Two electrons in an oblate quantum dot

Two electrons in a trap with frequencies 1, 1 and 2 have the relative Hamiltonian H = p² + ¼[x² + y² + 4z²] + λ/r on ℝ³, in oscillator units, with λ = 6. E₁ ≤ E₂ ≤ … are its triplet levels that are odd in z, with angular momentum 0 about that axis.

Bounds, including ρ, are rounded outwards (lower ones down, upper ones up). Gaps come from the printed numbers.

At λ = 0, the levels 2(i + ½) + (j + 1), with i odd and j = 0, 2, …, begin with 4 at (1, 0), 6 at (1, 2), 8 at (1, 4), 8 at (3, 0), 10 at (1, 6), 10 at (3, 2) and 12 at (1, 8). The tangent 6/r ≥ 9/2.47 − 3r²/2.47³ takes 0.7963 off each squared trap frequency, leaving modes 1.7899 and 0.4513. So E₁ ≥ 6.779 from 3.6437 + 1.5 × 1.7899 + 1 × 0.4513 and E₂ ≥ 7.682 from 3.6437 + 1.5 × 1.7899 + 3 × 0.4513.

Trial functions are rᵏ Y(l, m = 0) exp(−0.35r²), with θ the angle from the z axis and |l| ≤ k ≤ D. H sends rᵏ to [l(l + 1) − k(k + 1)]rᵏ⁻² + λrᵏ⁻¹ + (1.4k + 2.1)rᵏ + (−0.24 + 0.75 cos²θ)rᵏ⁺², and between l = 1, 3 and 5, cos²θ has diagonal 3/5, 23/45, 59/117 and couplings √(12/175) and √(400/6237).

Levels rise with λ, and if Eₙ₊₁ ≥ ρ, a state with mean η < ρ and variance σ² proves Eₙ ≥ η − σ²/(ρ − η). So start from E₇ ≥ 12, and raise λ while the Ritz value of E₆ (D = 28) stays under that.
λ | Ritz values just below η | η − σ²/(ρ − η) | from here on
4.6 | 8.09, 9.76, 10.30, 11.55 | 11.9264 − (2.5×10⁻⁹)/(12 − 11.9264) | E₆ ≥ 11.926
5.6 | 7.04, 8.53, 10.13, 10.75 | 11.8733 − (2.7×10⁻⁹)/(11.926 − 11.8733) | E₅ ≥ 11.873
6 | 7.22, 8.70, 10.28 | 10.9230 − (6.3×10⁻¹¹)/(11.873 − 10.9230) | E₄ ≥ 10.922

At λ = 6, take ρ = 10.922. On the lowest three Ritz vectors, each negative eigenvalue μ of H − ρ against (H − ρ)² gives one of Lehmann's lower bounds ρ + 1/μ, from E₃ down. E₁'s gap is relative to its Coulomb shift 3.22.
D | functions | E₃ | E₂ | E₁ | σ² for E₁ | gap | time
4 | 6 | [8.36, 11.13] | [7.12, 9.38] | ≤ 7.344 | 0.43 | – | 6 ms
6 | 12 | [8.85, 10.65] | [7.49, 8.86] | [7.13, 7.25] | 0.10 | 3.7% | 9 ms
8 | 20 | [9.41, 10.41] | [8.54, 8.73] | [7.2201, 7.2260] | 0.015 | 0.18% | 10 ms
12 | 42 | [10.218, 10.281] | [8.6935, 8.6954] | [7.224247, 7.224283] | 0.00013 | 0.0011% | 20 ms
16 | 72 | [10.27602, 10.27699] | [8.695040, 8.695054] | [7.22427431, 7.22427447] | 5.6×10⁻⁷ | 5.0×10⁻⁶% | 40 ms
24 | 156 | [10.276945904, 10.276945939] | [8.695052294, 8.695052295] | [7.224274436, 7.224274437] | 4.2×10⁻¹² | 3.1×10⁻⁸% | 0.11 s
For E₁ alone, ρ = 7.682 would have served too. E₁'s trial state has weights 0.7164, 0.2489, 0.0318, 0.0027, 0.0002 in l = 1, 3, 5, 7, 9, and under 0.0001 in each other l.